Sum-rule bounds on the polarizability of SiCl⁺

SiCl⁺ has a bond of 1.97 Å, with z pointing from Si to Cl. Ĥ is the Coulomb Hamiltonian of 8 electrons (22 more are frozen) in 8 orbitals: 8σ² 3π⁴ 9σ² of Hartree–Fock (RHF) in aug-cc-pVDZ, and the 4 virtual combinations spanning their coupled response to an electric field along z. Its rounded integrals define a finite-basis problem, not the continuum one. Energies are in Eh, with totals counted from E(RHF) = −748.168 Eh. The Fock levels are 8σ −0.908 (55% on Cl), 3π −0.740 (92% on Cl), 9σ −0.692 (71% on Si), v₁ −0.156, v₂ −0.075 and v₃ 0.212. Percentages are uncertified weights of orbitals on atoms and, below, of vectors in excitations i → a of the RHF determinant (only the largest are listed).

ψ is the lowest of 492 ¹A₁ states (in C₂v). An excited state n, at ω above it, has strength s = |⟨n|Z|ψ⟩|², where Z sums the electrons' coordinates. Bound α_zz = 2Σs/ω in atomic units, from the sums m_k = Σsωᵏ, which are expectation values in ψ, and a sharp floor under ω. Bounds are rounded outwards. Widths are taken from the printed bounds; other table entries, intermediate steps and diagnostics use unrounded values.

Z takes ψ into 491 excited ¹A₁ states, as 50% 9σ → v₂, 37% 3π → v₁ and 4.2% 8σ → v₃. The lowest (95% 3π → v₁) has ω ≥ Δ = 0.308. Both ψ and Δ come from an untimed diagonalization, and are then verified. The sums are m₀ = 8.93382, m₁ = 4.02743, m₂ = 1.92117 and m₃ = 1.01070. Putting every ω at Δ gives Unsöld's α_zz ≤ 2m₀/Δ = 17.868/0.308 ≈ 58.1. The mean is a₁ = m₁/m₀ = 0.45081, so by convexity α_zz ≥ 17.868/0.45081 ≈ 39.6. With the variance b₁² = m₂/m₀ − a₁² ≈ 0.01182, the worst case is a 2×2 matrix with elements a₁, b₁ and a* that has one level at Δ. That needs a* = 0.308 + 0.01182/(0.45081 − 0.308) ≈ 0.3908, so α_zz ≤ 17.868/(0.45081 − 0.01182/0.3908) ≈ 42.5. From m₃ the true element is a₂ ≈ 0.9190, and 17.868/(0.45081 − 0.01182/0.9190) ≈ 40.79 is a lower bound again. In general the sums through m_2k fix k Lanczos steps, and α_zz = 2m₀/(a₁ − b₁²/(a₂ − b₂²/…)). As the derivatives of 1/ω alternate in sign, this is too low when cut off after a_k (Gauss), and too high when closed by the a* that puts a pole at Δ (Radau):
k | a_k | b_k | a* | α_zz ≥ | ≤ | width/middle
1 | 0.4508 | 0.1087 | 0.3908 | 39.6 | 42.5 | 7.1%
2 | 0.9190 | 0.4186 | 0.6398 | 40.79 | 41.32 | 1.3%
3 | 1.603 | 0.4717 | 0.5390 | 40.960 | 41.029 | 0.17%
4 | 1.707 | 0.7604 | 0.8029 | 40.977 | 40.992 | 0.037%
5 | 1.874 | 0.8067 | 0.9155 | 40.9816 | 40.9854 | 0.0093%

The 5 steps take 1 ms. At k = 2, Gauss puts the rounded strengths 8.518 at 0.427 and 0.415 at 0.943, and Radau 1.632 at 0.308, 7.188 at 0.471 and 0.114 at 1.231. The uncertified spectrum's main lines are 7.65 at 0.413 (60% 9σ → v₂), 0.398 at 0.562 (60% 8σ → v₂) and 0.300 at 0.647 (45% 3π 9σ → v₁ v₂). Radau's pole at Δ gives 26% of its bound, but that level is dark. The upper side has 64% of the unrounded slack. The oscillator strengths sum to 2m₁ = 8.05, against 8 active electrons.

For comparison, coupled Hartree–Fock with all electrons and all of aug-cc-pVDZ gives α_zz = 39.4 (uncertified). At a frequency ν < 0.308, 2/ω becomes 1/(ω − ν) + 1/(ω + ν). At k = 5, the ν² coefficient of α_zz lies in [227.22, 227.68], and α_zz(ν) in:
ν | k = 1 | k = 2 | k = 5
0.092 | [41.3, 45.3] | [42.75, 43.57] | [43.0029, 43.0117]
0.18 | [47.1, 56.3] | [49.4, 52.1] | [50.025, 50.077]
0.28 | [64.5, 151.9] | [71.0, 108.5] | [73.4, 75.2]